Magnetization steps of spins 3/2 on a 10-site fragment of the simple cubic lattice

All 10 sites have spin s = 3/2. H = Σ J Sᵢ·Sⱼ over 11 bonds:
J = 1 on 1–2, 1–4, 2–3, 2–5, 4–5, 4–7, 6–7, 6–9, 7–10, 8–9, 9–10
Bound the lowest energy E(S) of each total spin. With M the total Sᶻ, which M are provably the ground state's in H − hM?

Bounds on E(S) are rounded outwards (lower ones down, upper ones up), and the largest ε is rounded up. Gaps, steps and percentages come from the printed numbers.

The polarized state has E(15) = 11×2.25 = 24.75. A magnon Σ uᵢS⁻ᵢ lowers this by ε if εuᵢ = Σⱼ J sⱼ(uᵢ − uⱼ). Here Σⱼ J sⱼ is 3 on {1,5,6,10}, 4.5 on {2,4,7,9} and 1.5 on {3,8}, which leads to ε(ε − 3)²(ε³ − 12ε² + (81/2)ε − 135/4)(ε⁴ − 15ε³ + (135/2)ε² − (351/4)ε + 81/4) = 0. The largest ε is the top root of ε⁴ − 15ε³ + (135/2)ε² − (351/4)ε + 81/4, just under 7.5596. With each spin split into 2s spins 1/2, magnons are bosons whose hard cores and SᶻSᶻ repulsion (J > 0) only raise the energy, so E(15 − k) ≥ 24.75 − 7.5596k, and ε is the saturation field.

For S = 5, split H − 0.7M into solvable pieces, whose minima add up to a lower bound. S(A) sums the spins on the sites A, and a ⊗ b → c gives the sizes of two spins and of their sum. M′ is a piece's own M:
  0.35 S₂·S₃ − 0.35M′ is least at 3/2 ⊗ 3/2 → 0: 0.35×(−3.75) − 0.35×0 = −1.3125; likewise S₈·S₉
  0.65 S₂·S(1,3,5) is least at 3/2 ⊗ 9/2 → 3: 0.65×(−8.25) = −5.3625; likewise S₉·S(6,8,10)
  0.15 S₄·S(1,5) − 0.35M′ is least at 3/2 ⊗ 3 → 3/2: 0.15×(−6) − 0.35×(3/2) = −1.425; likewise S₇·S(6,10)
  0.5 S₄·S(1,5,7) is least at 3/2 ⊗ 9/2 → 3: 0.5×(−8.25) = −4.125; likewise S₇·S(4,6,10)
  0.35 S(1,5)·S(2,4) − 0.35M′ is least at 3 ⊗ 3 → 0: 0.35×(−12) − 0.35×0 = −4.2; likewise S(6,10)·S(7,9)
Bonds in several pieces get their full J: 0.65 + 0.35 = 1 on 1–2, 2–3; 0.5 + 0.35 + 0.15 = 1 on 1–4; 2×0.5 = 1 on 4–7 (and bonds equivalent by symmetry). The pieces' fields total 2×0.35 = 0.7 on 1, 2, 4, 5, 6, 7, 9, 10; 0.35 on 3, 8. The field missing on single spins costs at most 2×0.35×(3/2) = 1.05. The sum is −2×1.3125 − 2×5.3625 − 2×1.425 − 2×4.125 − 2×4.2 − 1.05 = −33.9, so at M = S, E(S) ≥ −33.9 + 0.7S.

A moment bound minimizes ⟨H⟩ requiring only ⟨O†O⟩ ≥ 0 for spin polynomials O of a given degree (at degree 3, scalars and vectors on connected sites), and that S² acts as S(S+1) in the moments used. From degree 2 it also uses two facts about a sector's lowest state: ⟨[H, Sᵢ·Sⱼ×Sₖ]⟩ = 0, and ⟨[O, [H, O]]⟩ ≥ 0 for O = Σ c Sᵢ·Sⱼ. At S = 5 the sizes are 17 (<0.1 s), 290 (0.2 s) and 630 (0.3 s) moments. Certified bounds on E(S), with the pieces retuned for each S:
S | multiplets | magnons ≥ | pieces ≥ | degree 1 ≥ | degree 2 ≥ | degree 3 ≥ | trial ≤
14 | 9 | 17.190 | 16.950 | 1.015 | 17.033 | 17.190 | 17.191
13 | 45 | 9.630 | 9.150 | −5.607 | 9.948 | 10.173 | 10.204
12 | 165 | 2.071 | 2.000 | −11.695 | 3.435 | 3.686 | 3.743
11 | 485 | −5.489 | −4.608 | −17.249 | −2.534 | −2.267 | −2.192
10 | 1197 | −13.048 | −10.250 | −22.261 | −7.973 | −7.701 | −7.613
9 | 2553 | −20.608 | −15.750 | −26.715 | −12.882 | −12.613 | −12.516
8 | 4785 | −28.168 | −20.750 | −30.585 | −17.257 | −16.998 | −16.896
7 | 7965 | −35.727 | −24.750 | −33.827 | −21.085 | −20.839 | −20.737
6 | 11,845 | −43.287 | −28.206 | −36.385 | −24.322 | −24.085 | −23.994
5 | 15,753 | −50.846 | −30.393 | −38.239 | −26.813 | −26.615 | −26.553
4 | 18,657 | −58.406 | −30.750 | −39.478 | −28.411 | −28.286 | −28.244
3 | 19,425 | −65.966 | −30.750 | −40.282 | −29.243 | −29.158 | −29.121
2 | 17,225 | −73.525 | −30.750 | −40.796 | −29.646 | −29.589 | −29.567
1 | 11,925 | −81.085 | −30.750 | −41.105 | −29.864 | −29.824 | −29.813
0 | 4269 | −88.644 | −30.750 | −41.251 | −29.959 | −29.929 | −29.925

Relative to the spectrum's width, about 24.75 + 29.925 = 54.675, the worst gaps to the trial energies are 107% for magnons (at S = 0), 7.7% for pieces (at S = 6), 30% for degree 1 (at S = 14), 0.67% for degree 2 (at S = 9) and 0.19% for degree 3 (at S = 7).

M = S is lowest wherever its trial energy − hS is below the lower bound − hS′ of every other spin S′. That proves these steps below saturation:
  M = 0 between h = 0 and −29.824 + 29.925 = 0.101
  M = 1 between h = −29.813 + 29.929 = 0.116 and −29.589 + 29.813 = 0.224
  M = 2 between h = −29.567 + 29.824 = 0.257 and −29.158 + 29.567 = 0.409
  M = 3 between h = −29.121 + 29.589 = 0.468 and −28.286 + 29.121 = 0.835
  M = 4 between h = −28.244 + 29.158 = 0.914 and −26.615 + 28.244 = 1.629
  M = 5 between h = −26.553 + 28.286 = 1.733 and −24.085 + 26.553 = 2.468
  M = 6 between h = −23.994 + 26.615 = 2.621 and −20.839 + 23.994 = 3.155
  M = 7 between h = −20.737 + 24.085 = 3.348 and −16.998 + 20.737 = 3.739
  M = 8 between h = −16.896 + 20.839 = 3.943 and −12.613 + 16.896 = 4.283
  M = 9 between h = −12.516 + 16.998 = 4.482 and −7.701 + 12.516 = 4.815
  M = 10 between h = −7.613 + 12.613 = 5 and −2.267 + 7.613 = 5.346
  M = 11 between h = −2.192 + 7.701 = 5.509 and 3.686 + 2.192 = 5.878
  M = 12 between h = 3.743 + 2.267 = 6.01 and 10.173 − 3.743 = 6.43
  M = 13 between h = 10.204 − 3.686 = 6.518 and 17.19 − 10.204 = 6.986
  M = 14 between h = 17.191 − 10.173 = 7.018 and 24.75 − 17.191 = 7.559
The widest of these, at 1/3 of the full M, spans 9.7% of the saturation field. The graph is bipartite, so Lieb–Mattis gives S = 0 at h = 0 without any numerics.